The size of the ground state of a Coulomb-plus-logarithmic potential for bottom–charm mesons, from energies alone

In the continuum in three dimensions, H = −0.4∇² + V(r), in GeV and GeV⁻¹, for a reduced mass of 1.25, with V(r) = −0.1/r + 0.6 ln r. Without its wavefunction, bound the ground state's kinetic energy ⟨T⟩, ⟨r²⟩, ⟨1/r⟩, the density at the origin, and the polarizability α, defined by the second-order shift −½αF² under a potential Fz. Each gap is relative to the middle of its interval.

Bounds are rounded outwards (lower ones down, upper ones up), and the least transition energy Δ is rounded down. Gaps and other percentages come from the printed numbers.

Validated node counts give 0.4171631 < E < 0.4171632 for the ground state, and put the lowest p level above 0.8195305. So every dipole transition costs at least Δ = 0.402367. The Thomas–Reiche–Kuhn sum Σ(Eₙ − E)|⟨n|z|0⟩|² = 0.4 then gives ⟨r²⟩ ≤ 1.2/Δ ≤ 2.9824 and ⟨T⟩ ≥ 3Δ/4 ≥ 0.30177 (Bertlmann–Martin).

For any f, the ground-state energy E(δ) of H + δf is concave in δ, with slope ⟨f⟩ at 0. So ⟨f⟩ lies between (E(δ) − E)/δ and (E − E(−δ))/δ, which need only lower bounds on E(±δ) and the upper bound on E. A numerical wavefunction was used to choose the size of δ, but any δ gives valid bounds.

For f = T, which changes the mass:
δ | E(δ) above | lower | E(−δ) above | upper | gap
0.1 | 0.44999 | 0.328 | 0.38061 | 0.366 | 11%
0.02 | 0.4240017 | 0.3419 | 0.4101764 | 0.3494 | 2.2%
0.004 | 0.4185425 | 0.3448 | 0.4157778 | 0.3464 | 0.46%

For f = r², H − δf is unbounded below, which gives no upper bound:
δ | E(δ) above | lower
0.02 | 0.46882 | 2.58
0.004 | 0.4282054 | 2.760
0.0008 | 0.4194074 | 2.805

For f = 1/r:
δ | E(δ) above | lower | E(−δ) above | upper | gap
0.05 | 0.461892 | 0.894 | 0.370714 | 0.929 | 3.8%
0.01 | 0.4262448 | 0.9081 | 0.4080127 | 0.9151 | 0.77%
0.002 | 0.4189849 | 0.9108 | 0.4153385 | 0.9124 | 0.18%

For f = V′ = 0.1/r² + 0.6/r:
δ | E(δ) above | lower | E(−δ) above | upper | gap
0.02 | 0.430861 | 0.684 | 0.403206 | 0.698 | 2.0%
0.004 | 0.4199232 | 0.6900 | 0.4143927 | 0.6927 | 0.39%
0.0008 | 0.4177159 | 0.69087 | 0.4166098 | 0.69175 | 0.13%

From ⟨T⟩ ≤ 0.3464, Heisenberg's inequality gives ⟨r²⟩ ≥ 0.9/⟨T⟩ ≥ 2.5981, and its Coulomb version gives ⟨1/r⟩ ≤ √(⟨T⟩/0.4) ≤ 0.93060. The first is exact for a Gaussian and the second for an exponential. At the uncertified true values, ⟨T⟩ ≈ 0.34558, ⟨r²⟩ ≈ 2.8172 and ⟨1/r⟩ ≈ 0.91160, these two inequalities miss by 7.6% and 2.0%, while the sum rule misses ⟨r²⟩ by 5.9% and ⟨T⟩ by 13%.

Altogether 2.805 ≤ ⟨r²⟩ ≤ 2.9824. Since α = 2Σ|⟨n|z|0⟩|²/(Eₙ − E), Cauchy–Schwarz with the sum rule gives α ≥ ⟨r²⟩²/1.8 ≥ 4.37 (Kirkwood), and replacing each denominator by Δ gives α ≤ 2⟨r²⟩/(3Δ) ≤ 4.95. By Schwinger's identity, |ψ(0)|² = ⟨V′⟩/(1.6π) is between 0.13744 and 0.13762.

The same steps, at the smallest δ, for other parameters:
- V = −0.3/r + 0.6 ln r has Δ = 0.50701 and 0.3802 ≤ ⟨T⟩ ≤ 0.4599, so 1.956 ≤ ⟨r²⟩ ≤ 2.367, which miss the uncertified 2.1865 by 11% and 8.3%. Concavity gives ⟨r²⟩ ≥ 2.180, so 2.64 ≤ α ≤ 3.12.